Glauber dynamics of a lattice gas on the body-centred cubic lattice

Every site of the body-centred cubic lattice (each site has 8 neighbours) has a particle (●) or none (○). A configuration's weight has a factor 1/2 per bond with both ends occupied and 1/4 per particle. At rate 1 each site is redrawn given the rest. Bound the generator's least nonzero decay rate Δ, for all large periodic systems whose sides are multiples of 6 cells.

All bounds and ranges are rounded outwards (lower limits down, upper ones up). The percentage width comes from the printed bounds.

Dobrushin's bound. A one-site difference between two coupled copies heals at rate 1. It spreads to a neighbour no faster than its influence, the total variation by which it changes that neighbour's law. So Δ ≥ 1 − Σ influence. Throughout, outside neighbours are treated as independent, even if shared or adjacent, which only adds cases. A site's law, as one neighbour (the partner) changes, with one row for each value of its odds:
other neighbours | odds ●:○ without the partner | P(●) if the partner is ●, ○ | influence (decimals rounded up)
●●●●●●● | 1:512 | 1/1025, 1/513 | 0.00098
●●●●●●○ | 1:256 | 1/513, 1/257 | 0.0020
●●●●●○○ | 1:128 | 1/257, 1/129 | 128/33153
●●●●○○○ | 1:64 | 1/129, 1/65 | 64/8385
●●●○○○○ | 1:32 | 1/65, 1/33 | 32/2145
●●○○○○○ | 1:16 | 1/33, 1/17 | 16/561
●○○○○○○ | 1:8 | 1/17, 1/9 | 8/153
○○○○○○○ | 1:4 | 1/9, 1/5 | 4/45
Here 1 − (8·4/45) gives Δ ≥ 13/45.

Pairs. Minus the generator is a sum H of projectors hₓ = 1 − (conditional average over site x), which commute unless adjacent, so H² ≥ H + Σ{h,h′} over bonds. Also {h,h′} ≥ −c(h + h′), with c the two sites' maximal correlation given the rest. The largest distinct values:
their odds without each other | joint weights | c²
1:4, 1:4 | [[1,8], [8,32]] | 32²/(9·40·9·40) = 16/2025
So the largest c equals the largest influence, and this gains nothing on Dobrushin.

The coefficient of h may depend on the other sites, which h leaves alone. An exact check shows {h,h′} + ah + a′h′ ≥ 0 with these a, listed by the site's odds without its partner, for partner ●, ○:
1:512 → −0.121, 5.47; 1:256 → −0.788, 0.434; 1:128 → −0.054, 0.013; 1:64 → 0.101, 0.007; 1:32 → 0.129, 0.014; 1:16 → 0.159, 0.025; 1:8 → 0.198, 0.043; 1:4 → 0.243, 0.068
Over its bonds, a site's a add up, for example, to −8·0.121 = −0.968 amid ●●●●●●●●; 5.47 − 7·0.788 = −0.046 amid ●●●●●●●○; 2·0.434 − 6·0.054 = 0.544 amid ●●●●●●○○; 5·0.014 + 3·0.159 = 0.547 amid ●●●○○○○○; 6·0.025 + 2·0.198 = 0.546 amid ●●○○○○○○; 7·0.043 + 0.243 = 0.544 amid ●○○○○○○○; 8·0.068 = 0.544 amid ○○○○○○○○. The largest possible sum is 0.547, so Δ ≥ 0.453.

Clusters. A semidefinite program shares the products in H² among the bonds and the connected sets of k sites, so that each set's Σb{h,h′} + Σah is ≥ 0 for every boundary. Then Δ ≥ 1 − Σa, summed over the sets that contain a site.
k | shapes | boundary cases | Δ ≥ (each a constant) | Δ ≥ (each a depends on the neighbours) | unknowns in the latter | seconds
2 | 1 | 36 | 0.288 | 0.459 | 16 | 0.09
3 | 1 | 288 | 0.316 | 0.468 | 55 | 1
4 | 3 | 2758 | 0.343 | 0.473 | 129 | 55
Without the positive products of non-neighbours, k = 4 gives 0.464.

Upper bound. Δ ≤ ⟨H²⟩/⟨H⟩ for any test function. Take Σεₓuₓ, with u = 1, 0 on ●, ○ and ε alternating in sign. With dₓ = hₓuₓ, the ratio is 1 + 2Σ_bonds Re(ε*ε′)⟨dd′⟩/Σ_sites |ε|²⟨d²⟩. Each average lies between its extremes over all boundary conditions of a surrounding patch:
patch | ⟨d²⟩ | ⟨dd′⟩ | Δ ≤
16 sites (0.2 s) | 0.085 to 0.155 | 0.0048 to 0.0127 | 0.753
20 sites (2 s) | 0.085 to 0.149 | 0.0048 to 0.0123 | 0.743
Per cell, the last is 1 + (−8·0.0048)/(0.149). So 0.473 ≤ Δ ≤ 0.743, a width of 36% of the upper bound.